Moment hierarchy for the transverse-field Ising ferromagnet on a four-coordinated tetragonal net, J = (−1, −1, −1), h = 2

Spins 1/2 with Pauli matrices X, Y, Z sit on an infinite four-coordinated tetragonal net. Its 3D cell has eight sites (A1 to A8), and A8(0,1,1) is A8 shifted by (0,1,1) cells. Each cell's 16 bonds form three symmetry classes:
class 1, J₁ = −1: A1–A2, A1–A3, A2–A5, A3–A5, A4–A6, A4–A8, A6–A7, A7–A8 (making squares)
class 2, J₂ = −1: A1–A4, A2–A8(0,1,1), A3–A6(1,1,1), A5–A7(0,1,0) (making dimers)
class 3, J₃ = −1: A1–A5(0,−1,0), A2–A3(−1,0,0), A4–A7(0,1,0), A6–A8(−1,0,0) (making dimers)
H = Σ J ZᵢZⱼ − h Σ Xᵢ counts each bond once, with h = 2. Bound the ground-state energy per site, e.

Bounds and proved ranges are rounded outwards (lower ends down, upper ends up). Gaps and percentages come from the printed numbers.

Let z₁, z₂, z₃ be the means of ⟨ZZ⟩ over each class and x that of ⟨X⟩ over the sites. Then e = −z₁ − 0.5 z₂ − 0.5 z₃ − 2x. Squares give a first bound. Products are symmetrized, so that anticommuting strings cancel, and a string outside H is bounded by ±1.
Call A1 site 0 and A2, A3, A4, A5(0,−1,0) sites 1 to 4, with T₁ = Z₀Z₁+Z₀Z₂, T₂ = Z₀Z₃, T₃ = Z₀Z₄ and T₄ = X₀. For V = −1.41 + 0.25 T₁ + 0.25 T₂ + 0.25 T₃ + T₄,
  0 ≤ V² = 1.9881 − 0.705 T₁ − 0.705 T₂ − 0.705 T₃ − 2.82 T₄ + 0.0625 T₁² + 0.125 T₁T₂ + 0.125 T₁T₃ + 0.5 T₁T₄ + 0.0625 T₂² + 0.125 T₂T₃ + 0.5 T₂T₄ + 0.0625 T₃² + 0.5 T₃T₄ + T₄².
On average T₁ = 2z₁, T₂ = z₂, T₃ = z₃, T₄ = x, T₁² ≤ 4, T₁T₂ ≤ 2, T₁T₃ ≤ 2, T₁T₄ = 0, T₂² = 1, T₂T₃ ≤ 1, T₂T₄ = 0, T₃² = 1, T₃T₄ = 0 and T₄² = 1, so −1.41 z₁ − 0.705 z₂ − 0.705 z₃ − 2.82 x ≥ −3.9881.
Multiplying by 0.7092 gives e ≥ −2.82837 + R, with the remainder R = −0.00003 z₁ − 0.00002 z₂ − 0.00002 z₃ − 0.00006 x (rounded away from zero). Since z₁ ≤ 1, z₂ ≤ 1, z₃ ≤ 1 and x ≤ 1, R ≥ −0.00013. So e ≥ −2.8285.

Any state bounds e from above. These repeat a unit along the given cell vectors, perhaps with commuting or disjoint gates on top, so that interval arithmetic can evaluate them on the infinite lattice.
optimized unit | repeated by | e ≤
eight unentangled spins | (1,0,0) (0,1,0) (0,0,1) | −2.5 + 10⁻⁶
eight spins with 16 commuting gates exp(−iθSᶻSᶻ), one a bond, in local axes | (1,0,0) (0,1,0) (0,0,1) | −2.5104
one 16-site cluster | (1,1,0) (1,0,1) (0,1,1) | −2.5069
one 16-site cluster joined by four 4-site gates | (1,1,2) (1,0,0) (0,1,0) | −2.5111

The matrix ⟨P†Q⟩ over any list of operators is positive semidefinite in every state. A ground state averaged over symmetries keeps its energy, so entries can be equated under translations and 16 point operations, and many vanish or coincide by spin symmetries and time reversal. Optimizing over the remaining entries, or moments, is a semidefinite program, whose dual certificate is verified in interval arithmetic. The list is centred on A1, with 1 included, and reach is the sum of an operator's sites' distances from the centre, in bonds. For example, with A1, A2, A4, A5(0,−1,0) as sites 0 to 3, the matrix's real part includes
P \ Q | Z₀ | Z₁ | Z₂ | Z₃ | iY₀
Z₀ | 1 | z₁ | z₂ | z₃ | x
Z₁ | z₁ | 1 | ⟨Z₁Z₂⟩ | ⟨Z₁Z₃⟩ | 0
Z₂ | z₂ | ⟨Z₁Z₂⟩ | 1 | ⟨Z₂Z₃⟩ | 0
Z₃ | z₃ | ⟨Z₁Z₃⟩ | ⟨Z₂Z₃⟩ | 1 | 0
iY₀ | x | 0 | 0 | 0 | 1

rung | operators added (how many) | moments | e ≥ | relative gap to −2.5111 | uncertified z₁, z₂, z₃, x | seconds
1 | X, Y, Z to reach 1 (15); H's own bond strings to reach 1 (4) | 29 | −2.6130 | 4.1% | 0.71, 0.71, 0.71, 0.60 | <0.1
2 | X, Y, Z to reach 2 (48) | 117 | −2.5560 | 1.8% | 0.72, 0.72, 0.72, 0.55 | <0.1
3 | other Pauli strings on bonds to reach 1 (32) | 230 | −2.5302 | 0.76% | 0.72, 0.72, 0.72, 0.55 | <0.1
4 | products of spins two steps apart to reach 2 (153) | 1098 | −2.5215 | 0.41% | 0.72, 0.72, 0.72, 0.54 | 0.9
5 | three-spin products to reach 2 (162) | 1139 | −2.5188 | 0.31% | 0.72, 0.72, 0.72, 0.54 | 1
6 | H's own bond strings to reach 5 (44); products of spins two steps apart to reach 3 (225) | 4249 | −2.5168 | 0.23% | 0.72, 0.72, 0.72, 0.54 | 23
Three-spin products live on connected triples.

Starting from rung 5's −2.5188, each group of operators is either dropped or extended by one shell, and the extensions' gains were used to choose rung 6:
operators | e ≥ if dropped | next reach (how many) | moments | e ≥ if extended
X, Y, Z | −2.5188 | not run | – | –
H's own bond strings | −2.5188 | 3 (16) | 1483 | −2.5176
other Pauli strings on bonds | −2.5191 | not run | – | –
products of spins two steps apart | −2.5221 | 3 (225) | 2668 | −2.5173
three-spin products | −2.5215 | not run | – | –
Dropping products of spins two steps apart costs most, 0.0033 or 43% of that rung's gap. Of the extensions that were run, that of products of spins two steps apart gains most, 0.0015 or 19% of that rung's gap. Adding other Pauli strings on bonds gained 0.0258 at first, but only 0.0003 of that is lost by dropping them now.

Rung 6 raises the −2.8285 worked out above to −2.5168, with a separate certificate that isn't printed. So −2.5168 ≤ e ≤ −2.5111, which is 0.0111 to 0.0168 below the unentangled state's −2.5. Quantum Monte Carlo on 1152 sites at temperature 1/10 gives an uncertified −2.5112 ± 0.0006. Minimizing and maximizing a mean under rung 5 and e ≤ −2.5111 bounds it too.
symmetry-averaged mean | rung 6, uncertified | best trial state | proved range
z₁ | 0.721 | 0.733 | 0.644 to 0.786
z₂ | 0.721 | 0.733 | 0.639 to 0.787
z₃ | 0.722 | 0.732 | not run
x | 0.537 | 0.523 | 0.471 to 0.610
ZZ on A1–A5 (2 steps) | 0.708 | not run | 0.620 to 0.782
ZZ on A1–A7 (2 steps) | 0.706 | not run | 0.618 to 0.780
ZZ on A1–A7(0,1,1) (3 steps) | 0.709 | not run | 0.604 to 0.785
ZZ on A1–A1(1,0,0) (3 steps) | 0.708 | not run | not run
ZZ on A1–A4(1,0,0) (4 steps) | 0.709 | not run | not run

At other values of h, rung 5 and a state with commuting gates, its repeating unit and angles chosen afresh for each row, give these bounds, beside the rung's uncertified means:
h | e ≥ | e ≤ | relative gap | z₁ | z₂ | z₃ | x | ZZ on A1–A5
0.5 | −2.0314 | −2.0312 | 0.0098% | 0.98 | 0.98 | 0.98 | 0.13 | 0.98
1 | −2.1261 | −2.1256 | 0.024% | 0.94 | 0.94 | 0.94 | 0.25 | 0.94
1.5 | −2.2869 | −2.2845 | 0.11% | 0.85 | 0.85 | 0.85 | 0.39 | 0.85
2.5 | −2.8286 | −2.8071 | 0.77% | 0.54 | 0.54 | 0.54 | 0.70 | 0.51
3 | −3.2180 | −3.1802 | 1.2% | 0.34 | 0.33 | 0.33 | 0.85 | 0.28
4 | −4.1367 | −4.1204 | 0.40% | 0.16 | 0.16 | 0.16 | 0.96 | 0.08